Ground-state bootstrap of a double well coupled to two harmonic modes

On the whole of ℝ³, with ħ = 1, H = ½(p_x² + p_y² + p_z²) + V and
  V = 0.25(x² − 2)² + (y − x)² + (z − y)².
Bound the ground energy E₀ on both sides.

Bounds, including derived ones, are rounded outwards (lower ones down, upper ones up). Widths and growth factors come from the printed numbers, and keep two significant digits.

Expanded, V = 0.25x⁴ − 2xy + 2y² − 2yz + z² + 1. The ground state is invariant under (x, y, z) → (−x, −y, −z). The partial derivatives of V are
  V_x = x³ − 2y
  V_y = −2x + 4y − 2z
  V_z = −2y + 2z
Stationarity, ⟨[H, O]⟩ = 0, gives
  O = xp_x: ⟨p_x²⟩ = ⟨x⁴⟩ − 2⟨xy⟩
  O = yp_y: ⟨p_y²⟩ = −2⟨xy⟩ + 4⟨y²⟩ − 2⟨yz⟩
  O = zp_z: ⟨p_z²⟩ = −2⟨yz⟩ + 2⟨z²⟩
  O = xp_y − yp_x: −⟨x³y⟩ − 2⟨x²⟩ + 4⟨xy⟩ − 2⟨xz⟩ + 2⟨y²⟩ = 0
  O = xp_z − zp_x: −⟨x³z⟩ − 2⟨xy⟩ + 2⟨xz⟩ + 2⟨yz⟩ = 0
So E₀ = ⟨ε⟩, with ε = 0.75x⁴ − 4xy + 4y² − 4yz + 2z² + 1.

Every state has ⟨O†O⟩ ≥ 0, and the ground state also has ⟨O†[H, O]⟩ ≥ 0, as O cannot lower its energy. For O = ∂_x + W, with a polynomial W, these are ⟨P⟩ ≥ 0 and ⟨N⟩ ≥ 0, where
  P = xV_x + W² − W_x, N = ½V_xx − 2WV_x + 0.5|∇W|², and likewise in the other variables.

From below:
  O = ∂_x + 1.1x − 0.8y − 0.3z: P₁ = x⁴ + 1.21x² − 3.76xy − 0.66xz + 0.64y² + 0.48yz + 0.09z² − 1.1
  O = ∂_y − 0.8x + 1.6y − 0.8z: P₂ = 0.64x² − 4.56xy + 1.28xz + 6.56y² − 4.56yz + 0.64z² − 1.6
  O = ∂_z − 0.3x − 0.8y + 1.1z: P₃ = 0.09x² + 0.48xy − 0.66xz + 0.64y² − 3.76yz + 3.21z² − 1.1
  ε − 0.5P₁ − 0.5P₂ − 0.5P₃ = 0.25x⁴ − 0.97x² − 0.08xy + 0.02xz + 0.08y² − 0.08yz + 0.03z² + 2.9
This equals 1.88 + Σ vᵀGv, where the positive pivots of G's Gaussian elimination show that it is a sum of squares:
  v = (x², 1), G = [0.25, −0.5005; −0.5005, 1.02], pivots ≈ 0.25, 0.018
  v = (z, y, x), G = [0.03, −0.04, 0.01; −0.04, 0.08, −0.04; 0.01, −0.04, 0.031], pivots ≈ 0.030, 0.027, 0.0010
Hence E₀ ≥ 1.88.

Give weight 1 to x and weight 2 to y, z and each momentum. Both conditions, for all O up to a total weight, and stationarity, for products of two such O, form a semidefinite program in the moments. Its least and greatest ⟨H⟩ bound E₀, and its duals are checked exactly. The width between the bounds is relative to the zero-point energy, E₀ − min V ≈ 2.54.

constraints | free moments | lower | upper | width | seconds
⟨V⟩ with position moments only | 7 | 0 | none | — | 0.01
weight 2, without ⟨O†[H, O]⟩ ≥ 0 | 6 | 1.95 | none | — | 0.02
weight 2 (8 operators) | 6 | 1.95 | 2.70 | 0.30 | 0.04
weight 3 (14 operators) | 15 | 2.462 | 2.70 | 0.094 | 0.05
weight 4 (35 operators) | 31 | 2.54221 | 2.558 | 0.0062 | 0.3
weight 5 (56 operators) | 69 | 2.542887 | 2.54310 | 8.4×10⁻⁵ | 2
weight 6 (112 operators) | 107 | 2.54290583 | 2.54290585 | 7.9×10⁻⁹ | 17

Trial states give E₀ ≤ 2.85 (Hartree product) and E₀ ≤ 2.54290648 (24 oscillator states a variable). The bootstrap's upper bound passes the first at weight 2.

With constraints left out at weight 5, each bound's distance from the opposite end of the best interval, [2.54290583, 2.54290585], grows by the factor in brackets:

restriction | lower | upper
no product of two momenta | 2.5404 (×130) | 2.581 (×200)
no O above weight 2 mixes variables | 2.526 (×900) | 2.586 (×220)
no O above weight 2 mixes three variables | 2.542816 (×4.8) | 2.5447 (×9.2)
⟨O†O⟩ only without momenta | 2.54208 (×44) | 2.555 (×62)
⟨O†[H, O]⟩ ≥ 0 only to weight 4, stationarity kept | 2.54221 (×37) | 2.558 (×78)

The same constraints bound other means. The further columns are uncertified.

mean of | certified at weight 5 | a loose optimum at weight 2, without ⟨O†[H, O]⟩ ≥ 0 | Hartree product state
x² | [1.24267, 1.24342] | 2.025 | 1.53
y² | [1.2602, 1.2614] | 1.98 | 1.53
z² | [1.3670, 1.3683] | 2.07 | 1.64
xy | [1.01889, 1.01983] | 1.76 | 1.28
yz | [1.0730, 1.0743] | 1.78 | 1.28
xz | [0.9663, 0.9674] | 1.69 | 1.28
x⁴ | [2.8475, 2.8500] | 4.100 | 3.61
p_x² | [0.80975, 0.81029] | 0.58 | 1.04

The loose optimum has ⟨x⁴⟩/⟨x²⟩² = 1.00, as if |x| took a single value, while the true ratio is in [1.841, 1.846]. O = x + 0.68y + 0.69z − 0.09x³ has zero mean, ⟨O[H, O]⟩ ≤ 0.7376 and ⟨O²⟩ ≥ 5.2393, so E₁ − E₀ ≤ 0.141 (diagonalization gives 0.117). The variance of x is at least 1.242, so the dipole sum rule makes its polarizability at least 4 × 1.242² ≥ 6.170.